A bulk donor with Weyl spin–orbit coupling, in a Zeeman field

In effective atomic units, H = ½p² + 0.2σ·p − σ_z − 1/r, with Pauli matrices σ. Enclose E, the lowest level with J_z = L_z + σ_z/2 = 3/2, in the 3D continuum.

Bounds are rounded outwards (lower ones down, upper ones up). Gaps and percentages come from the printed numbers.

Without the attraction, H₀ has the lowest band ½p² − √((0.2p_x)² + (0.2p_y)² + (0.2p_z − 1)²). At its minimum the spin lies along the field, and the energy is E₀ = −0.2²/2 − 1 = −1.02.

Absorbing the coupling into a matrix gauge field costs at most (0.04 + 0.04 + 0.04)/2, so the diamagnetic inequality gives E ≥ −0.5 − 0.06 − 1 = −1.56. Giving 0.355p² to the attraction puts its lowest level in this sector, n = 2, at −0.125/0.71. Then the band of H₀ − 0.355p² starts at −0.2²/0.58 − 1 = −31/29. Together, E ≥ −1.2451. From above, the trial function r e^(−λr) with nℓ, m, spin = 2p, 1, ↑ has ⟨H⟩ = 0.5λ² − 0.5λ − 1, and λ = 0.5 gives E ≤ −1.125.

To prove E ≥ ε, show that H − ε has no negative eigenvalue. For a share t of the kinetic energy, write H − ε = [t(p² + λ²)/2 − 1/r] + W. The bracket is diagonal in the Sturmians, which are Coulomb functions with the common exponent λ and ⟨1/r⟩ = 1, here times i^ℓ. Its entries are tλn − 1, with n = radial nodes + ℓ + 1, so only the first few are negative. If W ≥ 0, then W ≥ WP(PWP)⁻¹PW for any projector P (Aronszajn), and with P on a few Sturmians that leaves a finite matrix. For one function φ, with w = ⟨s, Wφ⟩ on each Sturmian s, the determinant changes sign, so that one negative eigenvalue is lifted, if ⟨φ, Wφ⟩ + Σw²/(tλn − 1) < 0. Sturmians left out of a table have w = 0.

Take t = 0.71, λ = 0.6 and ε = −1.199. Then the band of H₀ − 0.355p² starts at −0.2²/0.58 − 1 = −31/29. That is at least ε + tλ²/2 = −1.0712, so W ≥ 0. For the single Sturmian φ with nℓ, m, spin = 2p, 1, ↑,
  Wφ = [0.348/r + 1.019 + 0.2σ·p − σ_z]φ.
The table has each operator's element between s and φ at λ = 1. By scaling, w is their sum with the weights 1.019/0.6 ≈ 1.69833, 0.2 and −1/0.6 ≈ −1.66667, plus 0.348 for s = φ.
s (nℓ, m, spin) | overlap | σ·p | σ_z | w | tλn − 1 | w²/(tλn − 1)
2p, 1, ↑ | 2 | 0 | 2 | 0.4113 | −0.148 | −1.143
3p, 1, ↑ | −1 | 0 | −1 | −0.03166 | 0.278 | 0.0036
3d, 2, ↓ | 0 | −2 | 0 | −0.4000 | 0.278 | 0.5755
3d, 1, ↑ | 0 | 1 | 0 | 0.2000 | 0.278 | 0.1439
The last column and ⟨φ, Wφ⟩ = 0.4113 add up to −0.0087 < 0. That lifts the bracket's only negative entry, so E ≥ −1.199.

Now P takes all Sturmians with n ≤ N. The upper bound is Rayleigh–Ritz's in the same shells, with its own λ, and both are checked in interval arithmetic.
N | functions | λ | t | lower | upper | gap/binding | seconds, given λ
2 | 1 | 0.65 | 0.65 | −1.203 | −1.125 | 0.61 | 0.009
3 | 4 | 0.65 | 0.54 | −1.161 | −1.1454 | 0.12 | 0.009
4 | 9 | 0.65 | 0.51 | −1.14970 | −1.14822 | 0.012 | 0.009
6 | 25 | 0.65 | 0.51 | −1.148706 | −1.1486904 | 1.2e-4 | 0.01
8 | 49 | 0.8 | 0.36 | −1.14869536 | −1.148694895 | 3.6e-6 | 0.01
11 | 100 | 0.8 | 0.36 | −1.1486949830 | −1.1486949818 | 9.3e-9 | 0.02
λ and t are only roughly tuned in each row, so a row can do worse than an earlier bound. The binding energy obeys 0.1286949818 ≤ E₀ − E ≤ 0.1286949830, and relative gaps use its lower end. The earlier lower bounds fall short of the best upper one by 320% (diamagnetic inequality), 75% (shared kinetic energy) and 39% (one-function projection).

Perturbation theory from −1/8 adds −1 at first order, and −0.1 (ℓ = 2) at second order. Its total, −1.2250, is below the best lower bound by 59% of the binding energy.

Keeping only the lowest angular momenta, at N = 6 and the same λ, with t searched afresh:
max ℓ | its weight in ψ at N = 11 (uncertified) | lower | upper
1 | 0.8064 | −1.201 | −1.124
2 | 0.1739 | −1.1580 | −1.1459
3 | 0.0182 | −1.14932 | −1.14845
4 | 0.0014 | −1.148737 | −1.148676

The best Ritz function's moments (uncertified), with the first trial's in brackets, are ⟨1/r⟩ ≈ 0.257 (0.250), ⟨r⟩ ≈ 4.86 (5.00), ⟨σ·p⟩ ≈ −0.237 (0) and ⟨σ_z⟩ ≈ 0.997 (1.00).

Varying the Zeeman field:
Zeeman field | E₀ | binding at least | at most
0 | −0.02 | 0.17152 | 0.17153
0.5 | −0.52 | 0.13188 | 0.13190
1 | −1.02 | 0.12869 | 0.12870
2 | −2.02 | 0.12691 | 0.12692
4 | −4.02 | 0.12597 | 0.12598

The sector's lowest level of H + gσ_z is concave in g, and its slope is the mean ⟨σ_z⟩. So the chords between lower bounds at ±g and E ≤ −1.1486949818 enclose that mean.
g | lower at g | lower at −g | mean ≥ | ≤
0.3 | −0.8501168848 | −1.4478918692 | 0.9952 | 0.9974
0.03 | −1.1188005623 | −1.1785951170 | 0.99648 | 0.99668
0.003 | −1.1457052759 | −1.1516847471 | 0.996568 | 0.996589